A particle in a convex heptagon

The vertices are A(0, 0), B(4, 0), C(7, 1), D(7, 5), E(4, 5), F(1, 4) and G(0, 1). Bound the lowest eigenvalue λ of the continuum −∇² with hard walls.

Bounds are rounded outwards (lower ones down, upper ones up), and mean energies are rounded up. Gaps and errors come from the printed bounds.

Each side has a linear function d that vanishes on it, and a point's distance from it is d/|∇d|.

side | function | length | value at (4, 5/2) | length/distance
AB | d₁ = y | 4 | 5/2 | 8/5
BC | d₂ = 3y + 4 − x | √10 | 15/2 | 4/3
CD | d₃ = 7 − x | 4 | 3 | 4/3
DE | d₄ = 5 − y | 3 | 5/2 | 6/5
EF | d₅ = x + 11 − 3y | √10 | 15/2 | 4/3
FG | d₆ = 3x + 1 − y | √10 | 21/2 | 20/21
GA | d₇ = x | 1 | 4 | 1/4

The area is S = 29.5, the perimeter P = 21.487, and the last column adds up to Q = 8.0024. As d₂ + d₅ = 15, the inradius is R ≤ 15/(√10 + √10) ≤ 2.372. With j = 2.4048255… the first zero of J₀, the classical inequalities for convex regions give:

name | inequality | bound
Hersch | λ ≥ (π/2R)² | 0.4385
Makai | λ ≥ (πP/4S)² | 0.3272
Faber–Krahn | λ ≥ πj²/S | 0.6158
Pólya–Szegő | λ ≤ j²Q/2S | 0.7844
Pólya | λ ≤ (πP/2S)² | 1.310

Next, |∇ψ|² = (1/18)(∂xψ − 3∂yψ)² + (8/9)(∂xψ)² + (1/18)(∂xψ + 3∂yψ)². The longest chords in these directions are (3/2)×(1, −3) (between E and (11/2, 1/2)), 7×(1, 0) (between G and C) and (5/3)×(1, 3) (between E and (7/3, 0)). On a chord t×v, the squared derivative along v costs at least π²/t², so λ ≥ π²(2/81 + 8/441 + 1/50) ≥ 0.6201.

Barta's bound is the infimum of −∇²φ/φ for a positive φ. With φ = d₁^0.6 d₂^0.4 d₃^0.9 d₄^0.3 d₅^0.7 d₆^0.4 d₇^0.6 that ratio is

0.24/d₁² + 2.4/d₂² + 0.09/d₃² + 0.21/d₄² + 2.1/d₅² + 2.4/d₆² + 0.24/d₇² − 1.44/(d₁d₂) + 0.36/(d₁d₄) + 2.52/(d₁d₅) + 0.48/(d₁d₆) − 0.72/(d₂d₃) + 0.72/(d₂d₄) + 5.6/(d₂d₅) + 1.92/(d₂d₆) + 0.48/(d₂d₇) + 1.26/(d₃d₅) + 2.16/(d₃d₆) + 1.08/(d₃d₇) − 1.26/(d₄d₅) − 0.24/(d₄d₆) − 3.36/(d₅d₆) − 0.84/(d₅d₇) − 1.44/(d₆d₇).

Exact Bernstein coefficients on 29 triangles show it to be at least 0.503. At (3.3, 2.7), where d = (2.7, 8.8, 3.7, 2.3, 6.2, 8.2, 3.3), it is 0.5045. This bound is below Faber–Krahn's.

Crouzeix–Raviart elements prove λ₂ ≥ 1.39, so Temple's bound is mean − variance/(1.39 − mean). The trial states are d₁d₂d₃d₄d₅d₆d₇ times a polynomial. The mean energy and variance below belong to the polynomial that is best for Temple, and Rayleigh's upper bound has its own.

degree | terms | mean | variance | Temple | Rayleigh | gap/Rayleigh | time
0 | 1 | 0.8252 | 0.510 | no bound | 0.8252 | – | 7 ms
1 | 3 | 0.7840 | 0.482 | no bound | 0.7750 | – | 8 ms
2 | 6 | 0.7648 | 0.4264 | 0.0827 | 0.7278 | 89% | 10 ms
4 | 15 | 0.7649 | 0.33999 | 0.2210 | 0.7085 | 69% | 10 ms
6 | 28 | 0.7486 | 0.2747 | 0.3203 | 0.7032 | 54% | 30 ms
8 | 45 | 0.7301 | 0.2267 | 0.3865 | 0.7015 | 45% | 40 ms

Lehmann–Goerisch with 866 quintic finite-element functions gives 0.6998392 ≤ λ ≤ 0.6998399. Measured from the latter, Temple's error at degree 8 is about 190 times Rayleigh's. At G, with 161.6°, ψ grows as r^1.11, but these polynomials as r².